Weighted clusters for the spin-1/2 XY model on the rectangular lattice, J = (1, 0.5), Δ = 0

Spins 1/2 sit on the infinite rectangular lattice (a square lattice of coupled chains). Its 2D cell has one site (A), and A(1,0) is A shifted by (1,0) cells. Each cell's two bonds form two symmetry classes:
class 1, J₁ = 1: A–A(1,0) (making chains)
class 2, J₂ = 0.5: A–A(0,1) (making chains)
H = Σ J (SˣᵢSˣⱼ + SʸᵢSʸⱼ + Δ SᶻᵢSᶻⱼ) counts each bond once, with Δ = 0 and ħ = 1. Bound the ground-state energy per site, e.

Bounds are rounded outwards (lower ones down, upper ones up). Unless stated otherwise, gaps and percentages come from the printed numbers.

Let t₁, t₂ be the means of ⟨SˣSˣ + SʸSʸ⟩ over each class and z₁, z₂ those of ⟨SᶻSᶻ⟩ over each class. Then e = t₁ + 0.5 t₂. One bond splits by its total Sᶻ, with levels −0.5, 0.5, 0 in class 1; −0.25, 0.25, 0 in class 2. Term by term, e ≥ −0.5 − 0.25 = −0.7500.

Any state bounds e from above. These repeat a unit along the given cell vectors, perhaps with commuting or disjoint gates on top, so that interval arithmetic can evaluate them on the infinite lattice.
optimized unit | repeated by | e ≤
two unentangled spins | (1,1) (1,−1) | −0.375 + 10⁻⁶
two spins with 4 commuting gates exp(−iθSᶻSᶻ), one a bond, in local axes | (1,1) (1,−1) | −0.4102
one 14-site cluster | (4,−2) (1,3) | −0.4053
one 16-site cluster joined by four 4-site gates | (4,0) (0,4) | −0.4128

For Anderson's cluster bound, spread one cell's total couplings, 1 for t₁, 0.5 for t₂, 0 for z₁ and 0 for z₂, over the matching terms in a cluster, to make an operator W. Averaged over its symmetry copies, ⟨W⟩ = e in the ground state, so e ≥ λ for its lowest eigenvalue λ. The weights can be tuned, and other terms added with weights that cancel over equivalent places, since neither changes that average. These are six of 43 clusters tried with tuned weights, each the best trade-off of bound and simplicity in its size range, except V, picked as a weaker contrast:
I, A with its four neighbours: A, A(0,1), A(0,−1), A(1,0), A(−1,0)
II, a square with three of its eight neighbours: A, A(1,0), A(1,1), A(0,1), A(−1,0), A(−1,1), A(0,−1)
III, A with its four neighbours and four further sites: A, A(0,1), A(0,−1), A(1,0), A(−1,0), A(1,1), A(1,−1), A(−1,1), A(−1,−1)
IV, A with its four neighbours and six further sites: A, A(0,1), A(0,−1), A(1,0), A(−1,0), A(2,0), A(−2,0), A(1,1), A(1,−1), A(−1,1), A(−1,−1)
V, a class-1 bond with its six neighbours and four further sites: A, A(1,0), A(−1,0), A(2,0), A(0,1), A(0,−1), A(1,1), A(1,−1), A(0,2), A(0,−2), A(1,2), A(1,−2)
VI, a class-1 bond with its six neighbours and six further sites: A, A(1,0), A(−1,0), A(2,0), A(−2,0), A(3,0), A(0,1), A(0,−1), A(1,1), A(1,−1), A(−1,1), A(−1,−1), A(2,1), A(2,−1)

The table has certified lower bounds on e, with the number of free weights in brackets. The gap is from a row's best bound to the best trial state's energy, relative to that energy's magnitude, 0.4128.
cluster | sites | bonds by class | equal weights | tuned weights | added pair terms | added four-site terms | gap | seconds
I | 5 | 2+2 | −0.4678 | none free | none free | none free | 13% | <0.1
II | 7 | 4+4 | −0.4648 | −0.4519 (6) | −0.4481 (12) | −0.4473 (58) | 8.4% | 0.4
III | 9 | 6+6 | −0.4586 | −0.4463 (4) | −0.4420 (10) | −0.4410 (73) | 6.8% | 3
IV | 11 | 8+6 | −0.4473 | −0.4358 (6) | −0.4333 (18) | not run | 5.0% | 2
V | 12 | 7+8 | −0.4924 | −0.4432 (8) | −0.4362 (18) | not run | 5.7% | 4
VI | 14 | 11+8 | −0.4443 | −0.4318 (10) | −0.4297 (34) | not run | 4.1% | 8
On VI, tuned weights close 40% of the gap from −0.4443 and added pair terms 6.7%. The 11 sites of IV beat the 12 of V by 0.0029.

Number the sites of VI from 1 to 14. Each row's terms share its weight evenly.
for | terms | equal weight | mean in a ground state of that W | tuned weight
t₁ | 1–2 | 1/11 | −0.292 | 0.28
t₁ | 1–3, 2–4 | 2/11 | −0.272 | 0.53
t₁ | 3–5, 4–6 | 2/11 | −0.352 | 0.07
t₁ | 7–9, 8–10 | 2/11 | −0.273 | 0.12
t₁ | 7–11, 8–12, 9–13, 10–14 | 4/11 | −0.352 | 0
t₂ | 1–7, 1–8, 2–9, 2–10 | 0.25 | −0.253 | 0.42
t₂ | 3–11, 3–12, 4–13, 4–14 | 0.25 | −0.254 | 0.08
z₁ | 1–2 | 0 | −0.059 | −0.01
z₁ | 1–3, 2–4 | 0 | −0.048 | −0.18
z₁ | 3–5, 4–6 | 0 | −0.106 | 0.08
z₁ | 7–9, 8–10 | 0 | −0.058 | −0.03
z₁ | 7–11, 8–12, 9–13, 10–14 | 0 | −0.110 | 0.14
z₂ | 1–7, 1–8, 2–9, 2–10 | 0 | −0.035 | −0.08
z₂ | 3–11, 3–12, 4–13, 4–14 | 0 | −0.039 | 0.08
Equal weights let t₁ be −0.352 on 7–11 but −0.272 on the equivalent 1–3. Tuning gives these two terms the weights 0 and 0.27, and both means become −0.302 in a mixture of the tuned W's lowest states. For total Sᶻ = 0, 1, 2, 3, 4, W's lowest levels are −0.4318, −0.4298, −0.4229, −0.4041, −0.3640, and no other sector goes below the least of them. With these rounded weights, interval Cholesky factorization proves W ≥ −0.4318, so e ≥ −0.4318.

That optimum still tells apart operators that the lattice makes equivalent. Added terms equalize the sets (a), (b) and (c) in turn, each the best of up to four tried, using seven of the 24 further free weights.
set | added terms | mean just before its turn | weight
(a) | SˣSˣ + SʸSʸ on 1–9, 1–10, 2–7, 2–8 | 0.238 | −0.02
(a) | SˣSˣ + SʸSʸ on 1–11, 1–12, 2–13, 2–14 | 0.231 | −0.06
(a) | SˣSˣ + SʸSʸ on 3–7, 3–8, 4–9, 4–10 | 0.244 | 0.03
(a) | SˣSˣ + SʸSʸ on 5–11, 5–12, 6–13, 6–14 | 0.258 | 0.05
(b) | SˣSˣ + SʸSʸ on 1–13, 1–14, 2–11, 2–12 | −0.227 | 0.05
(b) | SˣSˣ + SʸSʸ on 3–9, 3–10, 4–7, 4–8 | −0.233 | −0.01
(b) | SˣSˣ + SʸSʸ on 5–7, 5–8, 6–9, 6–10 | −0.245 | −0.04
(c) | Sᶻ₁Sᶻ₄, Sᶻ₂Sᶻ₃ | −0.006 | −0.01
(c) | Sᶻ₂Sᶻ₆, Sᶻ₁Sᶻ₅ | −0.006 | −0.03
(c) | Sᶻ₇Sᶻ₁₃, Sᶻ₈Sᶻ₁₄, Sᶻ₉Sᶻ₁₁, Sᶻ₁₀Sᶻ₁₂ | 0.003 | 0.04
The 14 earlier weights are now 0.33, 0.53, 0.21, −0.02, −0.05, 0.46, 0.04, 0, −0.11, −0.11, 0.09, 0.13, −0.11, 0.11. With this rounding, W ≥ −0.4303, so e ≥ −0.4303, a gain of 0.0015. With unrounded weights, the three steps bring 57.9%, 29.6% and 12.5% of the gain. The table's −0.4297 comes from a separate certificate, with all 34 free weights tuned to seven decimals.

The best lower bound is the table's entry for VI with added pair terms, whose certificate isn't printed. So −0.4297 ≤ e ≤ −0.4128, which is 0.0378 to 0.0547 below the unentangled state's −0.375. Quantum Monte Carlo on 900 sites at temperature 1/40 gives an uncertified −0.4177 ± 0.0001, 71% of the way from the lower bound to the upper.
uncertified mean | optimum of cluster VI | best trial state | difference × coefficient in e
t₁ | −0.3009 | −0.2950 | 0.0059
t₂ | −0.2575 | −0.2358 | 0.0109
z₁ | −0.0651 | −0.0598 | 0.0000
z₂ | −0.0297 | −0.0163 | 0.0000
The last column adds up to 0.0168, which differs from cluster VI's gap of 0.0169 owing to rounding.

Retuning cluster IV, without added terms, at other values of Δ gives these bounds, beside its uncertified means:
Δ | e ≥ | t₁ | t₂ | z₁ | z₂
−0.6 | −0.3932 | −0.29 | −0.27 | −0.04 | −0.03
−0.4 | −0.4054 | −0.30 | −0.27 | −0.05 | −0.03
−0.2 | −0.4196 | −0.30 | −0.26 | −0.06 | −0.03
0.2 | −0.4540 | −0.31 | −0.25 | −0.08 | −0.03
0.4 | −0.4743 | −0.31 | −0.24 | −0.09 | −0.04
0.8 | −0.5233 | −0.30 | −0.21 | −0.11 | −0.06
Used as a trial state at another Δ, the original ground state has energy e + (z₁ + 0.5 z₂)(Δ), which can't be below that row's bound. Since e ≤ −0.4128, Δ = 0.8 gives z₁ + 0.5 z₂ ≥ (−0.5233 + 0.4128)/0.8 ≥ −0.139 and Δ = −0.6 gives z₁ + 0.5 z₂ ≤ (−0.3932 + 0.4128)/(−0.6) ≤ −0.032.